Grand potential of free fermions on a two-dimensional net with coordination 6 at T = 1/2

The infinite net has sites A, B, C and D in each cell (r₁,r₂). The bonds are A–B, A–B(−1,0), A–C, A–C(0,−1), A–D, A–D(−1,−1), B–C, B–C(1,0), B–D, B–D(0,−1), C–D, C–D(−1,0) and their translates, where a bare letter means cell 0. Spinless fermions hop with the one-particle matrix h, whose elements are −1 on every bond, with site energies 1 on A, D and −1 on B, C measured from the chemical potential. With Boltzmann's constant 1, bound W = −T ln 2 − Ω, where Ω is the grand potential per site.

Bounds are rounded outwards (lower ones down, upper ones up), and the gaps between them come from the printed numbers.

Over h's eigenvalues ε, Ω = ⟨ε⟩/2 − T⟨ln 2cosh(ε/2T)⟩. So W is the mean of g(x) = (1/2) ln cosh(√x) over the spectrum of x = h². As a sum of T ln(1 + x/ν²) over Matsubara frequencies ν, g has derivatives of alternating sign. The largest absolute row sum of h is 7, so x ≤ 49.

Summing the squares in a row of hᵏ gives the diagonal of h²ᵏ.
At A and D, h²: 7×1² = 7; h⁴: 7² + 3² + 6×2² + 11×1² = 93; h⁶: 2×17² + 2×16² + 2×14² + 4×6² + 6×5² + 2×4² + 5×3² + 8×2² + 10×1² = 1895.
At B and C, h²: 7×1² = 7; h⁴: 7² + 2×4² + 3² + 8×2² + 7×1² = 129; h⁶: 23² + 22² + 20² + 2×17² + 16² + 14² + 2×10² + 8² + 2×7² + 4×6² + 2×5² + 4×4² + 5×3² + 7×2² + 5×1² = 3141.

For k = 0, 1, …, the moments mₖ = ⟨xᵏ⟩ begin 1, 7, 111, 2518, 68439, 2033987, 63462168, 2041055912. The means of (49 − x)xᵏ begin 42, 232, 2921, 54943, 1319524, 36203195.

A Gauss, Radau or Lobatto rule replaces the spectrum by a few weighted nodes with the same moments up to order K, fixing none, one or both ends of x's range as nodes. The others are the roots of a polynomial that is orthogonal under the weight which vanishes at those ends. The rule integrates a Hermite interpolant of g, whose remainder has one sign, so rules with a node at 0 give lower bounds and the others upper bounds.
K = 1: Lobatto gives (6/7) g(0) + (1/7) g(49), so W ≥ 0.450.
   Gauss gives g(7), so W ≤ 0.979.
K = 2: Radau gives (62/111) g(0) + (49/111) g(111/7), so W ≥ 0.726.
   Radau gives (882/913) g(116/21) + (31/913) g(49) ≈ 0.805 + 0.107, so W ≤ 0.912.
K = 3: Lobatto gives 0.4811 g(0) + 0.5061 g(2921/232) + 0.01282 g(49) ≈ 0 + 0.723 + 0.040, so W ≥ 0.763.
   Gauss, from the roots of 62x² − 1741x + 5305, gives 0.8333 g(3.478) + 0.1667 g(24.60) ≈ 0.498 + 0.356, so W ≤ 0.854.
K = 4: Radau, from the roots of 1061x² − 39915x + 251281, gives 0.3568 g(0) + 0.55735 g(7.9941) + 0.08589 g(29.63) ≈ 0 + 0.5957 + 0.2040, so W ≥ 0.799.
   Radau, from the roots of 68858x² − 1629934x + 4214535, gives 0.78020 g(2.9545) + 0.2148 g(20.72) + 0.004998 g(49) ≈ 0.4125 + 0.4144 + 0.0158, so W ≤ 0.843.
K = 5: Lobatto, from the roots of 842907x² − 29128213x + 167119271, gives 0.3326 g(0) + 0.5617 g(7.265) + 0.10414 g(27.292) + 0.001578 g(49) ≈ 0 + 0.5636 + 0.2359 + 0.0050, so W ≥ 0.804.
   Gauss, from the roots of 89647x³ − 4062577x² + 40608283x − 59043080, gives 0.6020 g(1.748) + 0.3367 g(11.90) + 0.06131 g(31.67) ≈ 0.2100 + 0.4642 + 0.1513, so W ≤ 0.826.

Gaps are relative to the last row's midpoint, W ≈ 0.816, and some odd K are skipped.
K | W ≥ | W ≤ | gap/W
6 | 0.810 | 0.823 | 1.6%
7 | 0.8119 | 0.8179 | 0.74%
8 | 0.8140 | 0.8173 | 0.40%
10 | 0.81512 | 0.81608 | 0.12%
12 | 0.81539 | 0.81569 | 0.037%
14 | 0.815490 | 0.815580 | 0.011%
16 | 0.815520 | 0.815550 | 0.0037%
18 | 0.8155280 | 0.8155377 | 0.0012%
20 | 0.8155306 | 0.8155338 | 0.00039%
These rules and 20 exact moments took 0.3 s. The high-temperature series begins 7/4 − 37/8 + 1259/45 − 55403/240 ≈ −205.7, with growing terms. At K = 8, knowing only x ≤ 98 gives W ≤ 0.8176, and having no ceiling W ≤ 0.8179, which multiply the gap by 1.1 and 1.2.

Now reverse the hopping's sign on the A–B(−1,0) bonds.
At A, h²: 7×1² = 7; h⁴: 7² + 6×2² + 12×1² = 85; h⁶: 16² + 15² + 14² + 13² + 12² + 8² + 7² + 5² + 4² + 3×3² + 7×2² + 16×1² = 1215.
At B, h²: 7×1² = 7; h⁴: 7² + 4² + 3² + 5×2² + 7×1² = 101; h⁶: 18² + 16² + 3×15² + 14² + 8² + 6² + 5² + 4×4² + 4×3² + 7×2² + 9×1² = 1713.
At C, h²: 7×1² = 7; h⁴: 7² + 4² + 8×2² + 8×1² = 105; h⁶: 19² + 18² + 16² + 15² + 13² + 2×12² + 2×8² + 6² + 2×5² + 3×4² + 3×3² + 8×2² + 9×1² = 1953.
At D, h²: 7×1² = 7; h⁴: 7² + 3² + 5×2² + 11×1² = 89; h⁶: 16² + 2×15² + 2×14² + 12² + 2×4² + 9×3² + 8×2² + 12×1² = 1399.
The moments become 1, 7, 95, 1570, 29623, 616517, …, first differing at m₂. With the same K for both models, it takes K = 7 to prove that this lowers Ω, by W ≥ 0.8197 against the old bound, W ≤ 0.8179.